The dipole moment μ_z of thioxanthone from energy bounds alone

Thioxanthone, C₁₃H₈OS, has the SMILES O=c1c2ccccc2sc2ccccc12, whose order numbers its heavy atoms. It is held planar, with these (y, z) in Å and their images under y → −y: O1 (0, 2.50), C2 (0, 1.27), C3 (−1.28, 0.52), C4 (−2.47, 1.27), C5 (−3.71, 0.66), C6 (−3.79, −0.74), C7 (−2.63, −1.50), C8 (−1.36, −0.89), S9 (0, −1.94). Hydrogens lie on the outer bisectors, with C–H = 1.09 Å. Ĥ is the Coulomb Hamiltonian of 8 of its 16 valence π electrons (102 electrons in all are frozen) in 8 orbitals: π₅² π₆² π₇² π₈² of Hartree–Fock (RHF) in 6-31G, and the lowest 4 of the 7 virtual π combinations closest to the STO-3G space. Its rounded integrals define a finite-basis problem, not the continuum one. Energies are in mEh, with totals counted from E(RHF) = −969.079 Eh. The Fock levels are π₅ −364 (16% each on C13 and C5), π₆ −356 (16% on O1), π₇ −353 (17% each on C15 and C3), π₈ −298 (33% on S9), π₉ 124 (23% on C2), π₁₀ 187 (16% each on C10 and C8), π₁₁ 215 and π₁₂ 223 (13% each on C14 and C4). Percentages are uncertified weights of orbitals on atoms and, below, of vectors in excitations i → a of the RHF determinant (only the largest are listed).

ψ is the lowest of 900 ¹A₁ states (in C₂v), and A is the dipole moment μ_z, Σqz over all charges q, about the centre of nuclear charge (in D). Operators are projected on these states. Enclose ⟨A⟩ in ψ from the concavity of the lowest energy of Ĥ + λA, using a sharp floor under the second level and these trial states, found anew at each λ in fixed orbitals: Ritz vectors in the Hartree–Fock determinant's Krylov spaces. Bounds are rounded outwards. Widths are taken from the printed bounds; other table entries, intermediate steps and diagnostics use unrounded values.

As exceptions, the worked example's bounds on ⟨A⟩, its δ, each λ* and ratios quoted in the text come from the printed numbers. The Ritz bound U is rounded up, and Temple's L down.

Shell by shell, RHF gives −3.486 (frozen electrons) − 2×0.406 (π₅) − 2×1.764 (π₆) + 2×0.228 (π₇) + 2×2.360 (π₈) ≈ −2.65. A's spectrum lies between A₋ = −36.5 and A₊ = 25.1. With ψ as a trial state, the lowest ¹A₁ level of Ĥ + λ(A + 2.6) obeys E₀(λ) ≤ E₀(0) + λ(⟨A⟩ + 2.6). So ⟨A⟩ is enclosed by a Ritz bound U ≥ E₀(0) and Temple's L = E − σ²/(β − E) ≤ E₀(±λ), where E and σ are a trial state's mean energy and spread. β is the second level (at λ = 0, 78% π₈ → π₉) rounded down, and is proved by an untimed Cholesky factorization after lifting the lowest state. λ is in mEh per D.

Krylov 4 (4 functions) has U = −51.221. At λ = 2, L = −52.1663 − 13.496²/(210 + 52.1663) ≈ −52.862, so ⟨A⟩ ≥ −2.6 + (−52.862 + 51.221)/2 ≈ −3.5. At λ = −2, L = −51.6572 − 14.457²/(223 + 51.6572) ≈ −52.419, so ⟨A⟩ ≤ −2.6 + (−51.221 + 52.419)/2 ≈ −2.0.
λ | E | σ | β | L | ⟨A⟩
−10 | −66.954 | 25.3 | 235 | −69.078 | ≤ −0.8
−5 | −54.874 | 17.7 | 230 | −55.974 | ≤ −1.6
−2 | −51.657 | 14.5 | 223 | −52.419 | ≤ −2.0
−1 | −51.267 | 13.8 | 220 | −51.969 | ≤ −1.8
−0.5 | −51.201 | 13.5 | 219 | −51.881 | ≤ −1.2
0 | −51.221 | 13.4 | 217 | −51.890 | –
0.5 | −51.328 | 13.3 | 215 | −51.992 | ≥ −4.2
1 | −51.520 | 13.3 | 214 | −52.185 | ≥ −3.6
2 | −52.166 | 13.5 | 210 | −52.862 | ≥ −3.5
5 | −56.203 | 15.9 | 197 | −57.207 | ≥ −3.8
10 | −70.036 | 24.6 | 171 | −72.551 | ≥ −4.8

Summed over excited states, the uncertified curvature −E₀″(0) is χ = 2×2.93²/269 (78% π₈ → π₉) + 2×2.89²/329 (73% π₆ → π₉) + 2×3.79²/444 (40% π₆ → π₁₂) + 2×3.63²/455 (52% π₅ → π₁₁) + … ≈ 0.357. If the uncertainty δ = U − L(0) = 0.669 and χ stayed constant, ±λ would give a width of 2δ/λ + χλ, which is least, 1.4, at λ* = √(1.338/0.357) ≈ 1.9. Of the actual 1.5, rounding aside, about 50% comes from curvature, 39% from the errors of L and the rest from the error of U.

For each trial space, trying round λ in a range set by λ*, the excitation gap and A's spread, and with the width in units of 0.0655, the distance from RHF's −2.6493 to the uncertified true −2.7148:
trial | dimension | ms each | δ | λ* | best λ tried | lower | upper | width
RHF | 1 | <0.1 | 170 | 31 | 10, −20 | −31 | 15 | 700
Krylov 2 | 2 | 1 | 18 | 10 | ±10 | −7.7 | 1.3 | 140
Krylov 4 | 4 | 2 | 0.67 | 1.9 | ±2 | −3.5 | −2.0 | 23
Krylov 6 | 6 | 3 | 0.031 | 0.42 | ±0.5 | −2.87 | −2.55 | 4.9
Krylov 8 | 8 | 4 | 0.0043 | 0.16 | ±0.2 | −2.78 | −2.65 | 2.0

From Krylov 4 to Krylov 8, δ shrinks 160-fold and the width 12-fold. ⟨A⟩ is negative, as Krylov 4 is the first to prove. Of the uncertified shift, −0.066, changes of occupation (chiefly π₅ −0.037, π₆ −0.037, π₇ −0.036, π₁₁ +0.039 and π₁₂ +0.037) supply −0.105. The other 0.039 is off-diagonal, A_pq times the density matrix, with its largest terms from π₆–π₉ (2×1.65×0.0157 ≈ 0.052), π₇–π₁₁ (2×1.89×(−0.0102) ≈ −0.039) and π₆–π₁₂ (2×3.14×(−0.00555) ≈ −0.035).